Bazley's bounds for two electrons on a sphere around a magnetic monopole

Two electrons on a sphere that is pierced evenly by five flux quanta have H = ½(π₁² + π₂²) + V, with V = 30/r along the chord r, for unit radius. For a radius of 30 bohr the energy is E/900 hartree. The π are kinetic momenta, every Landau level is kept, and there is no Zeeman term. E is the third level with total angular momentum 0, whose states are spatially antisymmetric.

Bounds are rounded outwards (lower ones down, upper ones up). Gaps and other percentages come from the printed numbers.

Write the state as f(r) times the free state in the lowest Landau level. On f, H = 5/2 + K + V, and means ⟨…⟩ have the weight r¹¹ on [0, 2]. Here Krᵏ = ¼k(k + 12) rᵏ − k(k + 10) rᵏ⁻², so Kr² = −24 + 7r² and Kr⁴ = −56r² + 16r⁴. ⟨Krᵏ⟩ = 0 and ⟨r⟩ = 24/13 give ⟨r²⟩ = 24/7, ⟨r³⟩ = 32/5, ⟨r⁴⟩ = 12, ⟨r⁵⟩ = 384/17, ⟨r⁶⟩ = 128/3, ⟨r⁷⟩ = 1536/19, ⟨r⁸⟩ = 768/5 and ⟨r⁹⟩ = 2048/7.

K has eigenfunctions f₀ = 1, f₁ = 1 − (7/24)r² and f₂ = 1 − (2/3)r² + (3/28)r⁴, at 0, 7 and 16, and ⟨f₁²⟩ = ⟨1 − (7/12)r² + (49/576)r⁴⟩ = 1 − 2 + 49/48 = 1/48 and ⟨f₂²⟩ = ⟨1 − (4/3)r² + (83/126)r⁴ − (1/7)r⁶ + (9/784)r⁸⟩ = 1 − 32/7 + 166/21 − 128/21 + 432/245 = 1/735. If P projects on the first n, Schwarz's inequality gives Bazley's V ≥ P(PV⁻¹P)⁻¹P. K plus this smaller operator is an n × n matrix with all other levels untouched, so its levels are lower bounds. V⁻¹ = r/30 needs
⟨f₀|r|f₀⟩ = ⟨r⟩ = 24/13
⟨f₀|r|f₁⟩ = ⟨r − (7/24)r³⟩ = 24/13 − 28/15 = −4/195
⟨f₁|r|f₁⟩ = ⟨r − (7/12)r³ + (49/576)r⁵⟩ = 24/13 − 56/15 + 98/51 = 38/1105
⟨f₀|r|f₂⟩ = ⟨r − (2/3)r³ + (3/28)r⁵⟩ = 24/13 − 64/15 + 288/119 = −8/23205
⟨f₁|r|f₂⟩ = ⟨r − (23/24)r³ + (19/63)r⁵ − (1/32)r⁷⟩ = 24/13 − 92/15 + 2432/357 − 48/19 = −172/146965
⟨f₂|r|f₂⟩ = ⟨r − (4/3)r³ + (83/126)r⁵ − (1/7)r⁷ + (9/784)r⁹⟩ = 24/13 − 128/15 + 5312/357 − 1536/133 + 1152/343 = 15128/7201285.
Normalized, V⁻¹ ≈ [[0.06154, −0.004737, −0.0003116], [−0.004737, 0.05502, −0.007328], [−0.0003116, −0.007328, 0.05147]], which is inverted before rounding.
For n = 3, inverting and adding K gives [[16.363, 1.449, 0.305], [1.449, 25.654, 2.665], [0.305, 2.665, 35.811]], with third eigenvalue 36.488. Merging all its eigenvalues, 16.142, 25.198 and 36.488, with the untouched 27, 40, … leaves E − 5/2 ≥ 27.000.

Rayleigh–Ritz in the same functions gives upper bounds. Here are the bounds on E − 5/2, with gaps relative to V's shift of this level, about 20.0.
n | lower | upper | gap
3 | 27.000 | 37.274 | 51%
4 | 35.9690 | 35.9707 | 0.0085%
8 | 35.9693119 | 35.9693140 | 1.1×10⁻⁵%
16 | 35.9693133069 | 35.9693133110 | 2.1×10⁻⁸%
The last step divides the gap by (1.1×10⁻⁵)/(2.1×10⁻⁸) ≈ 524 ≈ 2^9.0, and 83% of the rest is the lower bound's, measured from the middle of the final enclosure. Even functions miss the cusp f′(0)/f(0) = 30/11. Inner projections and Rayleigh–Ritz on 8 powers of r, odd ones included (30 ms), give 35.96931331023 ≤ E − 5/2 ≤ 35.96931331035. Altogether 38.46931331023 ≤ E ≤ 38.46931331035.